Delsarte–Yudin bounds for 40 axes on ℝP² with the frame potential (1 − r²)^(3/2)

N = 40 undirected axes in ℝ³ act as classical particles. Two at an angle θ have the distance r = sin θ. The energy E sums (1 − r²)^(3/2) over all 780 pairs, and E₀ is its minimum. Particles may coincide.

Bounds are rounded outwards (lower ones down, upper ones up). Gaps and the slack on the trial come from the printed bounds, and shares of the slack are rounded so that they add up.

With t = cos²θ, a pair has f(t) = t^(3/2). The zonal polynomials of ℝP² are P₁ = (3t − 1)/2, P₂ = (35t² − 30t + 3)/8, P₃ = (231t³ − 315t² + 105t − 5)/16, P₄ = (6435t⁴ − 12012t³ + 6930t² − 1260t + 35)/128, P₅ = (46189t⁵ − 109395t⁴ + 90090t³ − 30030t² + 3465t − 63)/256, … By the addition theorem, each structure factor S_k = 1 + (1/20) Σ_pairs P_k(t) is a sum of squares. For h = Σ c_k P_k,
E = 800 c₀ − 20 h(1) + Σ_pairs (f − h) + 20 Σ_(k≥1) c_k S_k,
so E₀ ≥ 800 c₀ − 20 h(1) if h ≤ f and c₁, c₂, … ≥ 0. Numerically f = 0.250 + 0.625 P₁ + 0.141 P₂ − 0.0203 P₃ + 0.00664 P₄ − 0.00293 P₅ + 0.00153 P₆ + … The negative P₃ term rules out h = f.

Linear programs find h, and interval arithmetic proves h ≤ f. The dual optimum (uncertified) gives a particle w partners at each contact point t, and its first negative S_k shows the least degree worth trying next.
degree | t (w) with w ≥ 0.01 | f(t) | lower bound | next S_k ≤ −0.002 (k ≤ 30) | seconds
1 | 0.316 (39) | 0.178 | 138.7 | S₂ = −14 | 0.05
2 | 0.2 (33.3), 1 (5.7) | 0.089, 1 | 172.961 | – | 0.04

The best of 300 descents puts the particles on 6 sites, to within r = 0.02: 4 sites holding 7 and 2 sites holding 6. Pairs of sites lie at t = 0.172 (×1), 0.192 (×4), 0.195 (×4), 0.209 (×1), 0.214 (×4), 0.217 (×1). Its S_k start 0.013, 0.099, 18, 0.054, 5.4, 14. Its verified energy gives 172.961 ≤ E₀ ≤ 173.413. Random positions average 195.00, so the correlation energy (the amount that the upper bound saves) is 21.59. Relative to the correlation energy, the gap is 161% at degree 1 and 2.1% at 2.

A short certificate is exactly
h = 0.24119 + 0.6253 P₁ + 0.1335 P₂,
with h ≤ f proved on 11 subintervals. It has h(1) = 0.99999 against f(1) = 1, so E₀ ≥ 172.952. Its slack on the trial is 0.461. From unrounded values, the S_k supply 92.0% of that, including S₁ (34.3%) and S₂ (57.7%). The table shares out the rest, assigning the trial's pairs to the nearest local minimum of f − h.
t | P₁, P₂ | f | h | pairs | share of slack
0.2 | −0.2, −0.2 | 0.08944 | 0.08943 | 666 | 7.8%
1 | 1, 1 | 1.00000 | 0.99999 | 114 | 0.2%

The same h gives E₀ ≥ 0.120595N² − 0.499995N for every N.
N | lower | trial's sites × occupancy | upper
38 | 155.139 | 2×7 + 4×6 | 155.604
39 | 163.925 | 3×7 + 3×6 | 164.441
40 | 172.952 | 4×7 + 2×6 | 173.413
41 | 182.220 | 5×7 + 1×6 | 182.512
42 | 191.7297 | 6×7 | 191.7404

Must particles come close? If all pairs have r ≥ r₀, h ≤ f is only needed there, and degree 30 gives E ≥ 172.984 for r₀ = 0.02, E ≥ 173.152 for r₀ = 0.05 and E ≥ 173.937 for r₀ = 0.1. The last exceeds the upper bound, so every ground state has a pair with r < 0.1.